A donor off centre in a square quantum well

An electron between hard walls at z = 0 and 0.5 has H = ½p² − 1/r, with r measured from z = 0.0625 on the axis, in effective atomic units. In the continuum, enclose E, the second level with L_z = 0, measured from 2π².

Bounds are rounded outwards (lower ones down, upper ones up), with the costs Δ rounded down, and θ and the lowest K up. Percentages come from the printed bounds, and the one after “at most” is rounded up.

With ρ the distance in the plane, 1/r ≤ 1/ρ gives the two-dimensional level n = 3/2, E ≥ −2/9.

Subband n is sin(nπz/0.5). The next six subbands, 2, 3, 4, 5, 6 and 7, cost 3, 8, 15, 24, 35 and 48 times 2π² more than the lowest, or at least Δ = 59.2, 157, 296, 473, 690 and 947. Hydrogen's ground state gives ⟨1/r⟩ ≤ √(2⟨K⟩) for the whole kinetic energy K. The ratio of that bound to K's excess over the threshold falls as K grows. So in the higher subbands it is greatest at their lowest K, about 79, where it's √158/59.2 ≤ θ = 0.22. So 0.78Δ is left after the attraction. Let V(ρ) be the elements of 1/r from the lowest subband, with V₁ the diagonal one. Keeping that subband alone, the planar well of depth V₁ bounds E from above. Completing a square with each higher subband's remaining cost gives the deeper well W = V₁ + ΣV²/(0.78Δ), which bounds it from below. The table shows three of the V. Its W sums five, unrounded, and charges the rest of the variance to the sixth Δ.
ρ | 1/ρ | V₁ | V to 2 | V to 3 | V to 4 | variance of 1/r | W | 0.99/ρ + 0.003
0.02 | 50.0 | 7.83 | 5.5 | 3.8 | 2.7 | 58 | 8.64 | 49.5
0.04 | 25.0 | 6.85 | 3.9 | 2.1 | 1.2 | 22 | 7.22 | 24.8
0.08 | 12.5 | 5.65 | 2.3 | 0.79 | 0.26 | 6.2 | 5.77 | 12.4
0.2 | 5.00 | 3.69 | 0.73 | 0.020 | −0.0050 | 0.53 | 3.70 | 4.95
0.3 | 3.33 | 2.80 | 0.34 | −0.030 | 5.3e-4 | 0.12 | 2.81 | 3.30
0.7 | 1.43 | 1.37 | 0.042 | −0.0098 | 0.0022 | 0.0019 | 1.37 | 1.42
1 | 1.00 | 0.979 | 0.016 | −0.0040 | 0.0010 | 2.6e-4 | 0.979 | 0.993
3 | 0.333 | 0.333 | 6.2e-4 | −1.7e-4 | 4.8e-5 | 4.2e-7 | 0.333 | 0.333
5 | 0.200 | 0.200 | 1.3e-4 | −3.8e-5 | 1.1e-5 | 2.0e-8 | 0.200 | 0.201
10 | 0.100 | 0.100 | 1.7e-5 | −4.7e-6 | 1.3e-6 | 3.1e-10 | 0.100 | 0.102
The last column is proved to exceed W, so E ≥ −0.003 − 0.99²/(2·1.5²) ≥ −0.221. The mean squared separation along z is 0.25·(43/192 − 0.5/π²) ≈ 0.0433, so far out V₁ ≈ 1/ρ − 0.0217/ρ³.

Fine staircases put V₁'s level between −0.177552 and −0.177333, so E ≤ −0.177333. All the V² add up to the variance of 1/r in the lowest subband, so W's sum can stop after a few terms, with the remainder charged to the next Δ:
terms | next Δ | lower | gap/binding | seconds
0 | 59.2 | −0.178193 | 0.48% | 0.7
1 | 157 | −0.178066 | 0.41% | 0.8
2 | 296 | −0.178047 | 0.40% | 0.7
3 | 473 | −0.178042 | 0.40% | 0.6
5 | 947 | −0.178039 | 0.40% | 0.7
So one subband misses at most 0.40% of the binding energy, which is taken at the upper bound. The staircases' own error is 31% of the last gap.

The one-subband state has ⟨ρ⟩ ≈ 4.34 and ⟨V₁⟩ ≈ 0.329, and ⟨V²⟩/Δ is 0.020/59.2 ≈ 3.4e-4 for 2, 0.0043/157 ≈ 2.7e-5 for 3, 0.0017/296 ≈ 5.7e-6 for 4, 6.3e-4/473 ≈ 1.3e-6 for 5 and 1.7e-4/690 ≈ 2.5e-7 for 6 (uncertified).

Moving the donor (at the centre only odd n couple):
its z | θ | lower | upper | gap/binding
0.25 | 0.13 | −0.198370 | −0.197720 | 0.33%
0.1875 | 0.22 | −0.19564 | −0.19459 | 0.54%
0.125 | 0.22 | −0.18790 | −0.18671 | 0.64%
0.0625 | 0.22 | −0.178039 | −0.177333 | 0.40%
0 | 0.22 | −0.169285 | −0.168906 | 0.22%
−0.125 | 0.22 | −0.156217 | −0.155998 | 0.14%